The transverse-field Ising model on a pair of 5-rings joined through a linking site, at Γ = 0.5

With Pauli matrices on 11 sites, H = C − Γ Σ Xᵢ and C = Σ J ZᵢZⱼ over 12 bonds:
J = 1 on 1–2, 1–5, 1–11, 2–3, 3–4, 4–5, 6–7, 6–10, 6–11, 7–8, 8–9, 9–10
Bound the lowest energy E₀.

Bounds are rounded outwards (lower ones down, upper ones up), and the values g(b) are rounded down before they are summed. Errors come from the printed bounds.

C is least, −8, in 50 configurations, such as {1,3,6,8} down, which frustrates 4–5, 9–10. So −8 − 11×0.5 = −13.5 ≤ E₀ ≤ −8. Give each site half of its bonds' energy, of size at most ½Σ|J|. Xᵢ anticommutes with that, so E₀ ≥ −9×√(0.5² + 1²) − 2×√(0.5² + 1.5²) ≥ −13.225. That ignores frustration. Sharing out only 0.4C, and bounding the rest by C's minimum, E₀ ≥ −0.6×8 − 9×√(0.5² + 0.4²) − 2×√(0.5² + 0.6²) ≥ −12.125.

No off-diagonal element is positive, so E₀ ≥ min Hψ/ψ over configurations, for any ψ > 0 (Barta). Take ψ = r^(C/2) with r = 0.53. If flipping site i raises C by 2bᵢ, then Hψ/ψ = Σ g(bᵢ) with g(b) = −b/2 − 0.5×0.53ᵇ, which is at least −1.575 at b = 3, −1.141 at 2, −0.765 at 1, −0.5 at 0, −0.444 at −1, −0.78 at −2, −1.859 at −3. The worst configuration at each value of C:
C | configurations | down spins of the worst | Hψ/ψ
−8 | 50 | {1,3,6,8} | 2g(3) + 5g(2) + 4g(0) ≥ −10.855
−6 | 100 | {2,4,6,8} | g(3) + 5g(2) + 4g(0) + g(−1) ≥ −9.724
−4 | 250 | {1,3,6} | 2g(3) + 3g(2) + 4g(0) + 2g(−2) ≥ −10.133
−2 | 400 | {1,3,8} | g(3) + 3g(2) + 5g(0) + g(−2) + g(−3) ≥ −10.137
0 | 420 | {2,4,8} | 4g(2) + 3g(0) + g(−1) + 2g(−2) + g(−3) ≥ −9.927
2 | 440 | {1,3} | g(3) + 2g(2) + 3g(0) + 4g(−2) + g(−3) ≥ −10.336
4 | 260 | {3,8} | 2g(2) + 4g(0) + 3g(−2) + 2g(−3) ≥ −10.34
6 | 80 | {1} | g(3) + 3g(0) + 6g(−2) + g(−3) ≥ −9.614
8 | 42 | {3} | g(2) + 2g(0) + 6g(−2) + 2g(−3) ≥ −10.539
10 | 4 | {1…5} | g(0) + g(−1) + 8g(−2) + g(−3) ≥ −9.043
12 | 2 | {} | 9g(−2) + 2g(−3) ≥ −10.738
So Barta's bound is E₀ ≥ −10.855.

The eigenvector certifies −10.32156 ≤ E₀ ≤ −10.32155. It has mean X ≈ 0.53, and weight ≈ 0.85 on the 50 minima of C. Optimized Barta and Rayleigh bounds, with sizes counted after symmetry, and errors from that upper end relative to the 2.32155 that it gains below −8:
  log ψ ∝ C (1 parameter): −10.848 (23%) and −10.079 (10%)
  a weight per bond (4 parameters): −10.797 (20%) and −10.178 (6.2%)
  + ZᵢZⱼ at distance 2 (9 parameters): −10.483 (7.0%) and −10.282 (1.7%)
  + all ZᵢZⱼ (15 parameters): −10.447 (5.4%) and −10.302 (0.84%)
  + any function of each bᵢ (16 parameters): −10.401 (3.4%) and −10.309 (0.54%)
Minimizing ⟨H⟩ subject only to ⟨O†O⟩ ≥ 0 needs no enumeration. It gives −11.225 (39%; 49 moments) with O spanned by 1 and single Paulis, −11.225 (39%; 88 moments) with bond ZZ too and −10.869 (24%; 429 moments, 0.2 s) with all bond strings.

The two simple lower bounds at other fields, each retuned, with wC shared out among the sites and the rest bounded by C's minimum:
Γ | w | anticommutation ≥ | r | Barta ≥ | E₀ ≤
0.25 | 0.2 | −10.07 | 0.41 | −9.25 | −9.01
1 | 0.8 | −16.25 | 0.669 | −14.84 | −13.91
3 | 1 | −35.17 | 0.854 | −34.68 | −34.00
10 | 1 | −110.68 | 0.9518 | −110.55 | −110.30